Certifying the spin gap of a C₁₀H₁₀ non-Kekulé diradical with one triangle in the extended Hubbard model

The molecule is C₁₀H₁₀, with the SMILES [CH2]C(=C)C(=C)C([CH2])=C1C=C1. Its 10 carbons, numbered in that order, have one π orbital each, and the 10 bonds are 1–2–3, 4–5, 6–7, 8–9–10, 2–4, 4–6, 6–8 and 8–10. The Hamiltonian is H = −t Σ hᵢⱼ + U Σ nᵢ↑nᵢ↓ + V Σ (nᵢ − 1)(nⱼ − 1), where hᵢⱼ = Σσ (c†ᵢσ cⱼσ + h.c.) hops along a bond. Here t = 1, U = 6 and V = 1 on the bonds, so energies are in units of t.

For 10 π electrons in this finite lattice model, E(S) is the lowest energy with total spin S. Which spin lies lowest, and by how much?

Bounds are rounded outwards (lower ones down, upper ones up). Gaps and ratios come from the rounded numbers.

The Hückel levels are −2.3544, −1.9058, −1.1814, −0.5861, 0, 0.4535, 0.8354, 1, 1.5588 and 2.1799, so 10 free electrons close a shell below a gap of 0.4535. Atom by atom, the frontier orbitals are (0.71, 0, −0.71, 0, 0, 0, 0, 0, 0, 0) at 0 and (0.11, −0.05, 0.11, −0.20, 0.44, −0.30, 0.66, −0.33, 0.22, 0.22) at 0.4535. The odd ring on atoms 8, 9 and 10 puts the graph outside Lieb's theorem. The table has the first four of the six possible spins.

S | multiplets | free electrons | E(S) ≤ (Lanczos vector)
0 | 19,404 | −12.06 | −4.3061
1 | 29,700 | −11.60 | −4.3328
2 | 12,375 | −10.18 | −3.8754
3 | 1,925 | −8.00 | −3.0743

The trial states suggest Δ = E(0) − E(1) ≈ 0.0267, but a positive lower bound on Δ needs a lower bound on E(0) above −4.3328. We minimize ⟨H⟩ over moments for which ⟨A†B⟩ is a positive semidefinite matrix, and verify the dual solution in interval arithmetic. The sector enters as ⟨A†Z⟩ = 0 for Z = Σnᵢ − 10 and the total Sᶻ − S and S⁺, which annihilate a multiplet's top state. Moments are averaged over the four permutations of the atoms that preserve H. Rung 0 draws A and B from 1, cᵢσ, nᵢ, nᵢ↑nᵢ↓, cᵢ↑cᵢ↓ and the spins Sᵢ, and each later rung adds a family, all together with adjoints, spin-rotated images and i ↔ j.

rung | added | moments | seconds | E(0) ≥ | E(1) ≥ | Δ ≥ | Δ ≤
0 | – | 224 and 408 | 0.4 | −11.2476 | −11.2474 | −6.9148 | 6.9413
1 | nᵢ↓cᵢ↑ on the 10 atoms | 312 and 584 | 0.6 | −6.3372 | −6.0673 | −2.0044 | 1.7612
2 | c†c and cc on all 45 pairs (the D, Q and G conditions) | 1645 and 4118 | 103 | −4.7920 | −4.6546 | −0.4592 | 0.3485
3 | Sᶻᵢcⱼ↑ + S⁻ᵢcⱼ↓ on the 10 bonds | 1832 and 4495 | 109 | −4.5880 | −4.5347 | −0.2552 | 0.2286

No rung proves Δ > 0: the last leaves 0.2819 between the bounds on E(0), which is 11 times the expected gap. The differences of each rung's two lower bounds, −0.2699, −0.1374 and −0.0533 from rung 1 on, are only estimates, and rungs 1, 2 and 3 have the sign opposite to the trial states'.

Fixing Sᶻ = 0 alone could never prove this order, since the triplet has such a component too. At rung 1 the bound with no condition on the spin is −6.3372, against −6.3372 for S = 0.

Some uncertified moments at rung 3, beside the symmetry-averaged trial states', are:

moment | S = 0, optimum | S = 0, trial | S = 1, optimum | S = 1, trial
⟨Sᶻ₁⟩ | 0.000 | 0.000 | 0.303 | 0.326
⟨Sᶻ₂⟩ | 0.000 | 0.000 | −0.110 | −0.141
⟨Sᶻ₄⟩ | 0.000 | 0.000 | 0.057 | 0.105
⟨Sᶻ₅⟩ | 0.000 | 0.000 | −0.008 | −0.126
⟨Sᶻ₆⟩ | 0.000 | 0.000 | −0.053 | −0.138
⟨Sᶻ₇⟩ | 0.000 | 0.000 | 0.243 | 0.323
⟨Sᶻ₈⟩ | 0.000 | 0.000 | 0.142 | 0.303
⟨Sᶻ₉⟩ | 0.000 | 0.000 | 0.061 | 0.012
⟨h₁₂⟩ | 0.879 | 0.884 | 0.870 | 0.880
⟨h₂₄⟩ | 0.620 | 0.493 | 0.619 | 0.539
⟨h₄₅⟩ | 1.062 | 1.152 | 1.036 | 1.101
⟨h₄₆⟩ | 0.633 | 0.498 | 0.653 | 0.544
⟨h₆₇⟩ | 0.934 | 0.891 | 0.880 | 0.886
⟨h₆₈⟩ | 0.805 | 0.878 | 0.835 | 0.874
⟨h₈₉⟩ | 0.612 | 0.360 | 0.557 | 0.360
⟨h₉,₁₀⟩ | 0.838 | 1.239 | 0.939 | 1.239
electrons per orbital at 0.0000 | 1.000 | 1.000 | 1.000 | 1.000
electrons per orbital at 0.4535 | 0.753 | 0.838 | 0.811 | 0.848
electrons per orbital at 0.8354 | 0.545 | 0.627 | 0.566 | 0.647
electrons per orbital at 1.0000 | 0.570 | 0.352 | 0.517 | 0.352

For other values of V the first rungs give these lower bounds on Δ.

V | E(1) ≤ | E(0) ≤ | difference | rung 1 | rung 2
0 | −3.785 | −3.758 | 0.027 | −1.311 | −0.513
0.75 | −4.182 | −4.156 | 0.026 | −1.799 | −0.469
1.5 | −4.664 | −4.638 | 0.026 | −2.506 | −0.450
3 | −6.068 | −6.049 | 0.019 | −5.193 | −0.758
6 | −20.761 | −20.761 | 0.000 | −5.568 | −1.958